Choosing moments to bound the energy of a C₁₄H₁₂ hydrocarbon with two hexagons in the Hubbard model

The molecule is C₁₄H₁₂, with the SMILES C=CC1=CC=C2C=CC(=C)C=C2C1=C. Its 14 carbons, numbered in that order, have one π orbital each, and the 15 bonds are 1–2–…–10, 11–12–13–14, 3–13, 6–12 and 9–11. The Hamiltonian is H = −t Σ hᵢⱼ + U Σ nᵢ↑nᵢ↓, where hᵢⱼ = Σσ (c†ᵢσ cⱼσ + h.c.) hops along a bond. Here t = 1 and U = 4, so energies are in units of t.

E₀ is the lowest energy of this finite lattice model with 14 π electrons. Which of 11 families of constraints raise a lower bound on it most cheaply?

Bounds are rounded outwards (lower ones down, upper ones up). Unless stated otherwise, gaps and percentages come from the printed numbers.

The Hückel levels are ±2.415, ±1.926, ±1.494, ±1.343, ±0.898, ±0.770 and ±0.155, so 14 free electrons close a shell below a gap of 0.310, at a total of −18.00. With the interaction, the best determinant found, which breaks spin symmetry with |n↑ − n↓| up to 0.89, gives E₀ ≤ −6.908, and a matrix-product state of bond dimension 200 gives E₀ ≤ −8.367. Their difference, 1.459, serves as the correlation energy.

A ground state makes the matrix ⟨A†B⟩ positive semidefinite for A, B in any list of operators, and has ⟨A†(Σnᵢ − 14)⟩ = 0, so the least ⟨H⟩ under these conditions is a lower bound. The first list has 1, cᵢσ, nᵢ, nᵢ↑nᵢ↓, cᵢ↑cᵢ↓, the spins Sᵢ and their adjoints. Averaging over spin rotations and particle–hole conjugation leaves 427 unknown moments, and the bound is −18.002, which up to rounding is no better than dropping the interaction. No state has the optimal moments found. They make atom 2 empty, single and double with probabilities p₀ = 0.000, p₁ = 1.000 and p₂ = 0.000, for which Cauchy–Schwarz limits √(⟨h₁₂⟩² + ⟨h₂₃⟩²) to √(8p₁)(√p₀ + √p₂) = 0.00, yet they have √(1.752² + 0.907²) = 1.97.

At atom 3 the equations of motion are
  [c₃↑, H] = −c₂↑ − c₄↑ − c₁₃↑ + 4n₃↓c₃↑,
  [n₃↓c₃↑, H] = 4n₃↓c₃↑ − (n₃↓c₂↑ − S⁻₃c₂↓ + c†₂↓c₃↑c₃↓) − (n₃↓c₄↑ − S⁻₃c₄↓ + c†₄↓c₃↑c₃↓) − (n₃↓c₁₃↑ − S⁻₃c₁₃↓ + c†₁₃↓c₃↑c₃↓).
They suggest some of these 11 candidates, each taken together with adjoints, spin-rotated images and i ↔ j:
- Hubbard operators: nᵢ↓cᵢ↑ on the 14 atoms
- bond hops: c†ᵢσ cⱼσ′ on the 15 bonds
- spin-dressed electrons: Sᶻᵢcⱼ↑ + S⁻ᵢcⱼ↓ on the 15 bonds
- charge-dressed electrons: nᵢcⱼ↑ on the 15 bonds
- pair-dressed holes: c†ⱼ↓cᵢ↑cᵢ↓ on the 15 bonds
- assisted hops: Σσ (nᵢ,−σ − ½)c†ᵢσ cⱼσ on the 15 bonds
- distant spin dressings: Sᶻᵢcₖ↑ + S⁻ᵢcₖ↓ on the 21 pairs i, k two bonds apart
- distant hops: c†ᵢσ cₖσ′ on the 21 pairs i, k two bonds apart
- two-site density matrices: ρ ⪰ 0 on the 15 bonds
- three-site density matrices: ρ ⪰ 0 on the 21 connected triples
- stationarity conditions: ⟨[H, A†B]⟩ = 0, true of any eigenstate, for A and B of the form cᵢ↑ or nᵢ↓cᵢ↑

Each round tries every candidate left. The table gives the share of the remaining gap that it closes, and in brackets the moments that it adds. Of those that close at least 2% and a third of the round's largest share, the best per added moment is kept. A row ends when its family is kept, and too large means over 3500 moments. We stop after six rounds. Figures for sets whose bounds aren't printed use unrounded values.

candidate | round 1 | round 2 | round 3 | round 4 | round 5 | round 6
Hubbard operators | 86% (133) | 78% (118)
bond hops | 81% (579) | 71% (579) | 4% (579) | 13% (558) | 0.5% (474) | 1% (474)
spin-dressed electrons | 0% (384) | 39% (369) | 52% (549)
charge-dressed electrons | 62% (384) | 42% (369) | 19% (549) | 4% (885) | 9% (780) | too large
pair-dressed holes | 50% (348) | 23% (348) | 8% (528) | 5% (906) | 12% (780)
assisted hops | 45% (1173) | 31% (1158) | 0% (1158) | 0% (1158) | 0.1% (948) | 0.2% (948)
distant spin dressings | 0% (642) | 15% (642) | 26% (894) | 41% (1440) | 21% (1398) | too large
distant hops | 0% (1268) | 9% (1268) | 0% (1226) | 17% (1149) | 0% (1128) | too large
two-site density matrices | 36% (15)
three-site density matrices | 71% (771) | 55% (756) | 18% (714) | 27% (609)
stationarity conditions | 0% (182) | 0% (182) | 1% (131) | 1% (131) | 4% (110) | 4% (110)

round | added | moments | largest block | seconds for the kept set | E₀ ≥ | gap/correlation energy
1 | two-site density matrices | 442 | 15 | 0.5 | −14.568 | 425%
2 | Hubbard operators | 560 | 28 | 0.5 | −9.749 | 95%
3 | spin-dressed electrons | 1109 | 58 | 1.5 | −9.037 | 46%
4 | three-site density matrices | 1718 | 58 | 5.4 | −8.857 | 34%
5 | pair-dressed holes | 2498 | 88 | 11 | −8.799 | 30%
6 | stationarity conditions | 2608 | 88 | 11 | −8.780 | 28%

The spin-dressed electrons work together with the two-site density matrices: they raise the bound by under 0.001 in round 1, but by 2.410 in round 2. Once the Hubbard operators are in, the gain from bond hops falls from 4.387 to 0.060. Leaving one family out of the final set multiplies its gap by 1.00 (two-site density matrices), 2.6 (Hubbard operators), 2.0 (spin-dressed electrons), 1.52 (three-site density matrices), 1.14 (pair-dressed holes) and 1.05 (stationarity conditions).

Here are some uncertified moments of the optima found, beside the trial state's. Spin correlations are left out where the energy needn't fix them yet.

moment | round 1 | round 2 | round 6 | trial state
⟨n₁↑n₁↓⟩ | 0.061 | 0.061 | 0.069 | 0.073
⟨n₂↑n₂↓⟩ | 0.061 | 0.095 | 0.098 | 0.099
⟨n₃↑n₃↓⟩ | 0.049 | 0.105 | 0.117 | 0.121
⟨n₄↑n₄↓⟩ | 0.050 | 0.090 | 0.104 | 0.107
⟨n₅↑n₅↓⟩ | 0.050 | 0.088 | 0.102 | 0.105
⟨h₁₂⟩ | 1.308 | 1.243 | 1.248 | 1.297
⟨h₂₃⟩ | 1.182 | 0.890 | 0.763 | 0.701
⟨h₃₄⟩ | 1.193 | 0.960 | 1.014 | 1.016
⟨h₃,₁₃⟩ | 1.024 | 0.831 | 0.812 | 0.778
⟨h₄₅⟩ | 1.205 | 1.097 | 1.056 | 1.004
⟨S₁·S₂⟩ | – | – | −0.513 | −0.538
⟨S₂·S₃⟩ | – | – | −0.210 | −0.160
⟨S₃·S₄⟩ | – | – | −0.326 | −0.316
⟨S₃·S₁₃⟩ | – | – | −0.205 | −0.182

The mean occupations per one-electron orbital, each rounded on its own, are:

level | round 1 | round 2 | round 6 | trial state
−2.415 | 1.965 | 1.924 | 1.880 | 1.869
−1.926 | 1.959 | 1.887 | 1.845 | 1.830
−1.494 | 1.992 | 1.831 | 1.809 | 1.792
−1.343 | 1.964 | 1.802 | 1.778 | 1.772
−0.898 | 1.941 | 1.668 | 1.693 | 1.682
−0.770 | 1.960 | 1.610 | 1.666 | 1.662
−0.155 | 1.890 | 1.153 | 1.301 | 1.280
0.155 | 0.110 | 0.847 | 0.699 | 0.720
0.770 | 0.040 | 0.390 | 0.334 | 0.338
0.898 | 0.059 | 0.332 | 0.307 | 0.318
1.343 | 0.035 | 0.198 | 0.222 | 0.228
1.494 | 0.007 | 0.169 | 0.191 | 0.207
1.926 | 0.041 | 0.112 | 0.155 | 0.170
2.415 | 0.035 | 0.076 | 0.120 | 0.131

With the multipliers checked in interval arithmetic, the families kept give −8.780 ≤ E₀ ≤ −8.367. For other values of U, here is the bracket with the first list and Hubbard operators, and the share of it that one more family closes.

U | 1 | 2 | 8 | 16
E₀ ≤ | −14.782 | −12.142 | −4.766 | −2.480
E₀ ≥ | −15.074 | −12.868 | −6.319 | −3.555
bond hops | 0% | 0.1% | 1% | 1%
spin-dressed electrons | 47% | 52% | 53% | 56%
charge-dressed electrons | 16% | 17% | 19% | 17%
pair-dressed holes | 10% | 8% | 4% | 2%
assisted hops | 0% | 0% | 0% | 0%
distant spin dressings | 40% | 34% | 19% | 10%
distant hops | 0% | 0% | 0% | 0%
two-site density matrices | 0% | 0% | 0% | 0%
three-site density matrices | 6% | 11% | 26% | 34%
stationarity conditions | 0% | 0% | 0% | 0%